Raising a 2-RDM bound without knowing the answer: one C=O bond and one lone pair of glyoxylic acid with the three bonds at C2 each 40° out of plane

Glyoxylic acid (C₂H₂O₃, SMILES O=CC(=O)O, with its heavy atoms numbered from the left), with the three bonds at C2 each 40° out of plane. Bond lengths in Å: O1–C2 1.19. We keep 6 electrons in 5 localized RHF/6-31G orbitals, and freeze the other 32. Filled in the mean field: 1 = σ(O1–C2), 2 = π(O1–C2), 3 = p(O1). Empty: 4 = π*(O1–C2), 5 = σ*(O1–C2).

H = Σ h_pq E_pq + ½ Σ (pq|rs)(E_pq E_rs − δ_qr E_ps), where E_pq = a_p†a_q + b_p†b_q, and a and b annihilate up and down electrons. Our bounds are for this finite model, defined by these rounded integrals, with h_pq = h_qp, (pq|rs) = (qp|rs) = (rs|pq) and all others zero. Repulsion integrals under 5 were replaced by their mean field. All energies are in millihartree.
h11 = −4718, h22 = −3310, h33 = −3767, h44 = −3003, h55 = −2721, h12 = −34, h13 = −8, h14 = −42, h15 = −492, h23 = −11, h24 = −524, h25 = 50, h34 = −5, h35 = 23, h45 = −63
(11|11) = 924, (11|22) = 588, (11|33) = 697, (11|44) = 601, (11|55) = 746, (22|22) = 509, (22|33) = 525, (22|44) = 529, (22|55) = 533, (33|33) = 808, (33|44) = 540, (33|55) = 582, (44|44) = 580, (44|55) = 570, (55|55) = 682
(12|12) = 60, (13|13) = 74, (14|14) = 29, (15|15) = 170, (23|23) = 20, (24|24) = 171, (25|25) = 27, (34|34) = 20, (35|35) = 29, (45|45) = 38
(11|12) = 13, (11|14) = 11, (11|15) = 108, (11|24) = 85, (11|25) = −12, (11|35) = −7, (11|45) = 23, (22|12) = 9, (22|15) = 40, (22|24) = 40, (22|25) = −8, (22|45) = 13, (33|12) = 6, (33|14) = 11, (33|15) = 171, (33|24) = 176, (33|25) = −11, (33|34) = 5, (33|35) = −9, (33|45) = 20, (44|12) = 19, (44|15) = 32, (44|24) = 20, (44|45) = 17, (55|12) = 9, (55|14) = 7, (55|15) = 36, (55|24) = 21, (55|35) = −6, (55|45) = 11
(12|14) = 20, (12|15) = −5, (12|24) = −8, (12|45) = 41, (13|35) = 38, (14|15) = 9, (14|24) = 11, (14|25) = 24, (14|45) = 10, (15|24) = 126, (15|45) = 8, (23|34) = 19, (24|45) = 5

We want a good lower bound on the energy E of the lowest singlet, and will compare with a trial state only at the end. The variational 2-RDM (two-electron reduced density matrix) lower bound, or bootstrap, is a semidefinite program. Its unknowns are the one- and two-body moments (expectation values), and it minimizes ⟨H⟩ under conditions that the true state meets. The moments that it finds, the minimizer, need not be those of any state. They can be taken real, and averaged over spin rotations. We start with the sum rules ⟨N⟩ = 6, ⟨E_pq N⟩ = 6⟨E_pq⟩ and ⟨S²⟩ = 0, and with ⟨O†O⟩ ≥ 0 for every O that removes two electrons (the P condition), adds two (Q) or moves one (G). At each step we try further conditions, going on to larger ones, up to a limit, if none gains much. We shortlist them by their results, and from that list keep the cheapest that gains at least nine tenths as much as the best.

For orbital 1, say, α1 = a1†a1, β1 = b1†b1, α1′ = 1 − α1, n1 = E11, m1 = 2 − n1, S1 is its spin, and s1 projects on single occupation. Numbers are computed in floating point unless they are called proved. Proved bounds are rounded outwards. Unproved energies and gains can be off by 1 in their last digit, as we round them so that they add up. Working uses the printed numbers, an expectation value given without working uses the unrounded moments, and a 0 may be a small number rounded.

Step 1. P, Q and G give −14476.736. We show a few of the moments, rounded, in units of 10⁻⁴.
moment | meaning | minimizer
n4 | electrons in π*(O1–C2) | 698
m2 | holes in π(O1–C2) | 684
n5 | electrons in σ*(O1–C2) | 129
m2n4 | holes in π(O1–C2) times electrons in π*(O1–C2) | 1311
m1n5 | holes in σ(O1–C2) times electrons in σ*(O1–C2) | 188
n4n5 | electrons in π*(O1–C2) times electrons in σ*(O1–C2) | 105
S1·S5 | spin correlation of σ(O1–C2) and σ*(O1–C2) | −41
S2·S4 | spin correlation of π(O1–C2) and π*(O1–C2) | −36
S1·S2 | spin correlation of σ(O1–C2) and π(O1–C2) | −27
E42² | a pair from π(O1–C2) to π*(O1–C2) | −3444
E51E42 | electrons from σ(O1–C2) to σ*(O1–C2) and from π(O1–C2) to π*(O1–C2) | −1522
E51² | a pair from σ(O1–C2) to σ*(O1–C2) | −1073

Erdahl's T1 condition is ⟨O†O + OO†⟩ ≥ 0 for any sum O of products of three annihilators. The three-body terms cancel. T2 is like T1, but for products of a creator followed by two annihilators. The negative eigenvalues of the whole T1 matrix, over spin orbitals, add up to −108 in those units, with most weight on products of the orbitals 125 (17%), 245 (17%), 124 (12%) and 145 (12%). Those of T2 add up to −721, led by 4†25 (6%), 2†24 (6%), 2†14 (6%) and 2†25 (5%).

To find the numbered tests, we scan thousands of simple inequalities at the minimizer, and pick a few that it breaks, favouring short ones with a large estimated gain.

(1) The spin of σ*(O1–C2) can couple to π(O1–C2) only while that holds one electron, and S2·S5 is −¾ in a singlet and ¼ in a triplet. So S2·S5 ≤ ¼ s2.
⟨¼ s2 − S2·S5⟩ = ¼(57) − 20 = −5.75, which is impossible.

(2) W = 3 S1·S5 − 5 S2·S5 vanishes unless σ*(O1–C2) has an unpaired electron. If only orbital 1 has one too, W ≥ −9/4, and if only 2 has, W ≥ −5/4. If both have, W is −½ in the quartet and −3 or 4 in the doublets. So W ≥ −3 s5.
⟨3 s5 + 3 S1·S5 − 5 S2·S5⟩ = 3(63) + 3(−41) − 5(20) = −34, which is impossible.

T2′ extends T2 by letting each of its two squares add its own single annihilators, on any of the same orbitals, to O. Braces limit O to some orbitals. Three sets in braces give the orbitals for each of O's three factors. Doublet or quartet limits O to that spin. We can ask that a few orbitals have a positive reduced density matrix, with only the electron numbers and spins that the other orbitals can complete. Its higher moments are new unknowns, shared with any other condition on those orbitals.
A condition's cost is its number of Lagrange multipliers: one for an equation or inequality, and r(r + 1)/2 for each spin block with r rows, which makes 1000 for P, Q and G. Its least eigenvalue is that of its matrix at the current minimizer, in the moments' units, with a row for each distinct product of operators. Its gain is the rise in the bound when we add it and solve again. A density matrix has a row for each allowed state. Higher moments are chosen to make the least eigenvalue as large as possible, even where kept conditions share them.
To search for good orbitals for a type of condition, we estimate the gains of many choices, solve with up to three of the most promising, and list the best. Other candidates may just take the orbitals of a numbered test. In all we solve with 22 conditions, and list 10.
condition | cost | least eigenvalue | gain
(2) alone | 1 | – | 0.085
density matrix of {2,5} | 15 | −3.6 | 0.065
(1) for every choice of orbitals | 20 | – | 0.076
quartet T2 on {2,4,5}†{1}{4,5} | 21 | −3.4 | 0.147
T1 on {1,3,5} | 37 | −2.3 | 0.045
T2 on {1,2}†{5}{1,2} | 46 | −5.6 | 0.156
(2) for every choice of orbitals | 60 | – | 0.125
quartet T2 on {1,5}†{1,4,5}{2,4,5} | 78 | −5.2 | 0.433
T2′ on {1,2}†{5}{1,2} | 115 | −9.3 | 0.172
T1 on {1,4,5}{2,4,5}{2,4,5} | 163 | −11 | 0.257
We keep quartet T2 on {1,5}†{1,4,5}{2,4,5}, and the bound rises to −14476.303.

Step 2. From here on we mostly pick moments that have changed a lot, or that a test below depends on.
moment | meaning | last minimizer | minimizer
n4 | electrons in π*(O1–C2) | 698 | 687
S1·S3 | spin correlation of σ(O1–C2) and p(O1) | 2 | −1
S2·S4 | spin correlation of π(O1–C2) and π*(O1–C2) | −36 | −39
S3·S4 | spin correlation of p(O1) and π*(O1–C2) | −3 | 1
E51E42 | electrons from σ(O1–C2) to σ*(O1–C2) and from π(O1–C2) to π*(O1–C2) | −1522 | −1555

The negative eigenvalues of T1 add up to −75, led by 145 (16%), 245 (15%), 124 (12%) and 125 (9%). Those of T2 add up to −510, led by 4†24 (8%), 2†24 (7%), 4†25 (6%) and 2†14 (6%).

(3) This tests the amplitude for moving an electron from π(O1–C2) to σ*(O1–C2) with the T2 operators u = b4†a2a4, v = b1†a1a2 and w = b4†a4a5, writing (u,v) for ⟨u†v + vu†⟩.
(u,u) = ⟨α2α4β4′ + α2′α4′β4⟩ = ⟨α4 − α2′α4 + α2′β4 − α4β4⟩ = 343 − 334 + 308 − 312 = 5
(v,v) = ⟨α1β1′α2 + α1′β1α2′⟩ = ⟨β1′ − α1′β1′ + α1′α2′ − β1′α2′⟩ = 62 − 26 + 13 − 30 = 19
(w,w) = ⟨α4β4′α5 + α4′β4α5′⟩ = ⟨β4 − α4β4 + α4α5 − β4α5⟩ = 343 − 312 + 15 − 32 = 14
(u,v) = ⟨a1†b4†b1a4⟩ = −12
(u,w) = ⟨−a5†a2α4 + a5†a2β4⟩ = −0 + (−7) = −7
(v,w) = 0
For O = 8u + 4v + 3w, (O,O) = 64(5) + 16(19) + 9(14) + 64(−12) + 48(−7) + 24(0) = −354, which is impossible.

(4) The spin of π*(O1–C2) can't pair fully with π(O1–C2) and σ*(O1–C2) at once. They have spin j ≤ 1, and its product with a spin ½ is at least −(j + 1)/2. So S4·(S2 + S5) ≥ −s4.
⟨s4 + S2·S4 + S4·S5⟩ = 62 + (−39) + (−26) = −3, which is impossible.

The stability condition is ⟨[O†, [H, O]]⟩ ≥ 0 for every combination O of the E_pq, which keeps N and S and so can't lower the energy.
We solve with 15 conditions, and list 10.
condition | cost | least eigenvalue | gain
(4) alone | 1 | – | 0.018
(3) alone | 1 | – | 0.027
T1 on {2,4,5} | 37 | −2.7 | 0.021
T2 on {3,4} | 39 | −0.94 | 0.004
density matrix of {1,2,5} | 91 | −0.83 | 0.206
density matrix of {2,4,5} | 91 | −1.2 | 0.169
(3) for every choice of orbitals | 120 | – | 0.027
density matrices of {1,2,4}, {1,2,5} and {2,4,5} | 273 | −1.2 | 0.374
quartet T2 on {1,2,4,5} | 300 | −12 | 0.476
stability condition | 325 | – | 0.000
We keep quartet T2 on {1,2,4,5}, and the bound rises to −14475.827.

Step 3.
moment | meaning | last minimizer | minimizer
m2 | holes in π(O1–C2) | 674 | 654
n4 | electrons in π*(O1–C2) | 687 | 667
m2n4 | holes in π(O1–C2) times electrons in π*(O1–C2) | 1283 | 1235
E41² | a pair from σ(O1–C2) to π*(O1–C2) | −120 | −193
E41E52 | electrons from σ(O1–C2) to π*(O1–C2) and from π(O1–C2) to σ*(O1–C2) | 235 | 303

The negative eigenvalues of T1 add up to −9, led by 344 (17%), 155 (16%), 345 (14%) and 245 (9%). Those of T2 add up to −107, led by 4†24 (8%), 2†24 (8%), 4†25 (6%) and 2†14 (6%).

We solve with 13 conditions, and list 6.
condition | cost | least eigenvalue | gain
T2 on {1,2} | 39 | 19 | 0.000
T1 on {2,3,4,5} | 220 | −0.42 | 0.002
density matrices of {1,2,4}, {1,2,5} and {2,4,5} | 273 | −0.05 | 0.037
quartet T2 on {1,3,5}†{1,3,4,5}{2,3,4,5} | 465 | −0.87 | 0.018
density matrix of {1,2,4,5} | 475 | −0.36 | 0.412
T2 on {1,2,5}†{2,4}{1,2,5} | 681 | −3.1 | 0.055
The last addition has cut the gain of the density matrices of {1,2,4}, {1,2,5} and {2,4,5} from 0.374 to 0.037. We keep the density matrix of {1,2,4,5}, and the bound rises to −14475.415.

Step 4.
moment | meaning | last minimizer | minimizer
n4 | electrons in π*(O1–C2) | 667 | 660
n5 | electrons in σ*(O1–C2) | 127 | 123
S1·S5 | spin correlation of σ(O1–C2) and σ*(O1–C2) | −45 | −43
E43² | a pair from p(O1) to π*(O1–C2) | −412 | −424
E51E24 | electrons from σ(O1–C2) to σ*(O1–C2) and from π*(O1–C2) to π(O1–C2) | 344 | 333

The negative eigenvalues of T1 add up to −2, led by 155 (25%), 145 (14%), 224 (14%) and 345 (9%). Those of T2 add up to −20, led by 3†23 (7%), 2†15 (6%), 3†34 (5%) and 2†34 (5%).

We solve with 19 conditions, and list 10.
condition | cost | least eigenvalue | gain
density matrix of {2,3,4} | 91 | −0.02 | 0.002
stability condition | 325 | – | 0.000
T2 on {2,3,4} | 423 | −0.16 | 0.002
density matrix of {1,2,3,4} | 475 | −0.05 | 0.017
T2 on {2,3,4}†{2,3}{2,4,5} | 681 | −0.09 | 0.002
quartet T2 on {1,2,3,4}†{1,3,4,5}{2,3,4,5} | 820 | −0.45 | 0.003
all of T1 | 875 | −0.40 | 0.012
quartet T2 | 1275 | −0.65 | 0.004
T2 on {1,2,3}†{2,3,5}{1,2,4,5} | 2208 | −0.25 | 0.002
T2 on {1,2,3,5}†{1,2,4,5}{2,3,4,5} | 5098 | −0.62 | 0.004
We keep the density matrix of {1,2,3,4}, and the bound rises to −14475.398.

We stop here, as the conditions' gains have become small next to their total so far.

How much is still missing? The bound has risen by 1.338, while the sum of T2's negative eigenvalues, in units of 10⁻⁴, has gone from −721 to −10. But that sum can't see what T2 itself misses, so a small one doesn't mean a small gap. To know, we need an upper bound.
A configuration lists the number of electrons in each orbital. The upper bound comes from a trial state, here the lowest singlet eigenvector, at −14475.390. Its main configurations, with their weights rounded down, are 22200 96.1%, 20220 2.8%, 11211 0.67%, 02202 0.21%, 22020 0.04%. So the gap was 1.346 and is now 0.008, with 99% of it closed.

These four additions cost 1328. Leaving out each addition in turn would lose 0.000, 0.000, 0.346 and 0.017. So quartet T2 on {1,2,4,5}, for one, could now be dropped. For comparison, P, Q and G would leave 0.476 with all of T1 at a cost of 875, or 0.007 with all of T2′ at a cost of 10455.

For the conditions that we kept, the Lagrange multipliers write H as a constant plus terms with nonnegative expectation values (a sum-of-squares certificate, too long to print). Rounding them and the trial state, checking in exact arithmetic and rounding the result outwards proves −14475.398 ≤ E ≤ −14475.389.
Evaluating the certificate in the trial state shows where the remaining gap is, rounded so as to add up: 0.004 in P, 0.001 in Q, 0.002 in G and 0.001 in the density matrix of {1,2,4,5}. The other conditions have under 0.001 each.